Young-diagram inequalities for an SU(4) strip with three sites, two triangles and one square per cell

For each n ∈ ℤ, the sites aₙ, bₙ and cₙ have four states (colours), P swaps two sites, and

H = Σₙ [P(aₙ, bₙ) + P(aₙ, cₙ) + P(bₙ, aₙ₊₁) + P(cₙ, aₙ₊₁) + P(bₙ, bₙ₊₁) + P(cₙ, cₙ₊₁)].

Bound the ground-state energy per cell, e, in exact rationals.

Bounds are rounded outwards (lower ones down, upper ones up), but values after ≈ are rounded to the nearest. The gap and percentages come from the printed bounds.

Averaged over n, let x = ⟨P(aₙ, bₙ) + P(aₙ, cₙ) + P(bₙ, aₙ₊₁) + P(cₙ, aₙ₊₁)⟩/4 and y = ⟨P(bₙ, bₙ₊₁) + P(cₙ, cₙ₊₁)⟩/2, so that e = 4x + 2y. A block here is two groups of sites, with one coupling inside each and one between them. The sum P(A) of all swaps in a group equals Σ(column − row) over the boxes of its Young diagram, which has at most four rows and is written by row lengths. The swaps across are P(A; B) = P(A ∪ B) − P(A) − P(B), and α⊗β → γ gives the diagrams of A, B and A ∪ B. A block's lowest level, averaged over its images under the lattice's symmetries, is a linear inequality on the means, and a linear program combines these.

Single bonds give x ≥ −1 and y ≥ −1, so e ≥ −4 − 2 = −6. Such blocks of three or four gain nothing in x and y alone.

Blocks of five sites:
- P(b₁, c₁, b₂, c₂; a₂) is least for [211]⊗[1] → [2111], at −5 + 2 = −3, so x ≥ −3/4 (the last optimum had −1).
- P(b₁, a₂, a₃, b₃; b₂) is least for [211]⊗[1] → [2111], at −5 + 2 = −3, so x + y ≥ −3/2 (was −2).
Then e = 2x + 2(x + y) ≥ −3/2 − 3 = −9/2 = −4.5. An optimal point is x = −3/4, y = −3/4. Such blocks of six gain nothing in x and y alone.

Bring in the uncoupled p = ⟨P(aₙ, bₙ₊₁) + P(aₙ, cₙ₊₁) + P(bₙ, aₙ₊₂) + P(cₙ, aₙ₊₂)⟩/4, which must cancel in the end:
- 2P(a₁, b₂; b₁) − P(a₁, b₂) is least for [11]⊗[1] → [111], at 2(−3 + 1) − (−1) = −3, tied with [2]⊗[1] → [21], so 2x + 2y − p ≥ −3.
- P(b₁, c₁, b₂, c₂; a₁, a₂) is least for [211]⊗[2] → [2211], at −5 + 2 − 1 = −4, tied with [22]⊗[11] → [2211], [22]⊗[2] → [222] and [31]⊗[11] → [3111], so 3x + p ≥ −2.
Then e = (2/3)(x + y) + (2/3)(2x + 2y − p) + (2/3)(3x + p) ≥ −1 − 2 − 4/3 = −13/3 ≈ −4.3333. An optimal point is x = −2/3, y = −5/6, p = 0.

All two-group blocks of up to six among seven consecutive sites (ordered a₁, b₁, c₁, a₂, …), with 9 unknowns, give e ≥ −4.2554 from 7 inequalities, a separate certificate that is not printed. The uncoupled p was picked with hindsight, by trying subsets of the means in this program's certificate.

From above, take products of antisymmetrized blocks. A swap is −1 inside one, and between blocks its mean is the chance of equal colours. Periods of 1, 2, 3 and 4 cells were searched.
- Single sites, repeated every two cells: give colour 1 to a₁, a₂, colour 2 to b₁, c₁ and colour 3 to b₂, c₂. Then x = 0 and y = 0, so e ≤ 0.
- Pairs, repeated every three cells: antisymmetrize a₁b₁ in colours {1, 2}, c₁a₂ in colours {3, 4}, b₂b₃ in colours {3, 4} and c₂a₃ in colours {1, 2}; give colour 3 to c₃. Then x = (−3×1 + 1/2 + 8×0)/12 = −5/24 and y = (4×0 − 1 + 1/2)/6 = −1/12, so e ≤ −1.
- Up to four sites, repeated every four cells: antisymmetrize c₁a₂c₂ in colours {1, 2, 3}, b₂a₃b₃ in colours {1, 3, 4}, c₃a₄c₄ in colours {2, 3, 4} and b₄a₅b₅ in colours {1, 2, 4}. Then x = (−8×1 + 8×2/9)/16 = −7/18 and y = (4×2/9 − 4×1)/8 = −7/18, so e ≤ −7/3 ≈ −2.3333.

Numerically, weighted clusters of 8 sites certify e ≥ −4.009 (0.6 s for the best cluster tried), and a matrix-product state of bond dimension 32 certifies e ≤ −3.058 (16 s). The gap between the rational bounds −4.2554 (from all two-group blocks) and −7/3 is 1.92, about 42% of the best upper bound's depth below the infinite-temperature energy of 1.5.

The matrix-product state has x = −0.517, y = −0.496 and p = 0.256 (uncertified).

With coupling J on the y bonds, e = 4x + 2Jy. Leaving out the uncoupled pairs, the inequalities above give:

J | optimal x, y | e ≥
0 to 2 | −3/4, −3/4 | −3 − (3/2)J
2 to 4 | −1/2, −1 | −2 − 2J